Four electrons in a double well, in one dimension

Four electrons (ħ = m = 1) move in the continuum on the whole line, in the potential v(x) = −4.5 exp(−(x + 1.25)²) − 4 exp(−(x − 1.25)²). They have the softened Coulomb repulsion w(r) = 1/√(r² + 1). E is the lowest singlet.

Bounds, including those on v, orbital energies and Onsager's cost, are rounded outwards (lower ones down, upper ones up). Gaps and the percentage recovered come from the printed numbers.

Cutting the line at ±6 with Neumann conditions can only lower E, and v ≥ −0.001 outside. With one, two, three or four electrons out there, their repulsion dropped and the rest bounded as below, the energy is at least −7.675 − 0.001 = −7.676, −5.783 − 2 × 0.001 = −5.785, −3.258 − 3 × 0.001 = −3.261 or −4 × 0.001 = −0.004. So a lower bound for |x| < 6 holds on the whole line, up to −7.676.

Inside the cuts, orbitals 1 to 4 have energies of at least −3.258, −2.819, −1.322, −0.577. Dropping w gives E ≥ −2 × 3.258 − 2 × 2.819 = −12.154.

Onsager: w is positive definite, so the four electrons with countercharges 1.9 and 1.8 at −1.25 and 1.25 have energy ≥ 0, self-terms included. In place of their repulsion, v gains 1.9w(|x + 1.25|) + 1.8w(|x − 1.25|), at a cost of ½(4 + 1.9² + 1.8²)w(0) + 3.42w(2.5) ≤ 6.696. The new levels inside the cuts give E ≥ −2 × 0.833 − 2 × 0.456 − 6.696 = −9.274, recovering 87% of w's effect (about 3.30).

A preliminary trial state gives E ≤ −8.85. Bazley's inequality w ≥ P[P(w + c)⁻¹P]⁻¹P − c holds for any projection P and shift c > 0. If P keeps the orbital products with energy under the cutoff −8.85 + 6c, all others stay at or above −8.85, and a finite matrix gives the bound. Projected singly, the pairs in the orbitals (1,1,2,2), even or odd under exchange, would trade means for harmonic means:
pair | number | ⟨w⟩ | 1/⟨1/(w + 0.2)⟩ − 0.2
(1,1) even | 1 | 0.825 | 0.784
(1,2) odd | 3 | 0.451 − 0.044 ≈ 0.407 | 0.389
(1,2) even | 1 | 0.451 + 0.044 ≈ 0.495 | 0.442
(2,2) even | 1 | 0.805 | 0.746
First order is about −12.154 + 0.825 + 3 × 0.407 + 0.495 + 0.805 ≈ −8.808. The cutoff −7.65 keeps 24 singlets and gives −8.868. The best trial state's main configurations in the first eight orbitals have these uncertified weights.
orbitals | energy | in that matrix's lowest state | in the best trial state
(1,1,2,2) | −2 × 3.258 − 2 × 2.819 = −12.154 | 0.9776 | 0.9775
(1,2,2,3) | −3.258 − 2 × 2.819 − 1.322 = −10.218 | 0.0098 | 0.0094
(1,1,2,4) | −2 × 3.258 − 2.819 − 0.577 = −9.912 | 0.0063 | 0.0064
(1,1,2,3) | −2 × 3.258 − 2.819 − 1.322 = −10.657 | 0.0048 | 0.0046
(1,2,2,4) | −3.258 − 2 × 2.819 − 0.577 = −9.473 | 0.0009 | 0.0009
all others | – | 0.0006 | 0.0012

Rayleigh–Ritz with walls at ±6 gives upper bounds, and gaps are relative to w's effect, 3.30.
c | cutoff | Neumann states | lower | upper | gap | time
0.2 | −7.65 | 24 | −8.868 | −8.852 | 0.48% | 0.12 s
0.5 | −5.85 | 79 | −8.8580 | −8.8537 | 0.13% | 0.18 s
1 | −2.85 | 328 | −8.85515 | −8.85426 | 0.027% | 0.39 s
1.5 | 0.15 | 917 | −8.85462 | −8.85435 | 0.0082% | 1.3 s
At the fixed cutoff −2.85, c = 0.05 gives −8.85656, c = 0.5 gives −8.85555, c = 1 gives −8.85515 and c = 1.1 gives only the omitted states' −2.85 − 6 × 1.1 = −9.45. Altogether −8.85462 ≤ E ≤ −8.85435.

Other repulsions give:
w | E
0.1/√(r² + 1) | [−11.81854, −11.81852]
0.25/√(r² + 1) | [−11.31915, −11.31909]
0.5/√(r² + 1) | [−10.49176, −10.49161]
1.5/√(r² + 1) | [−7.24069, −7.23981]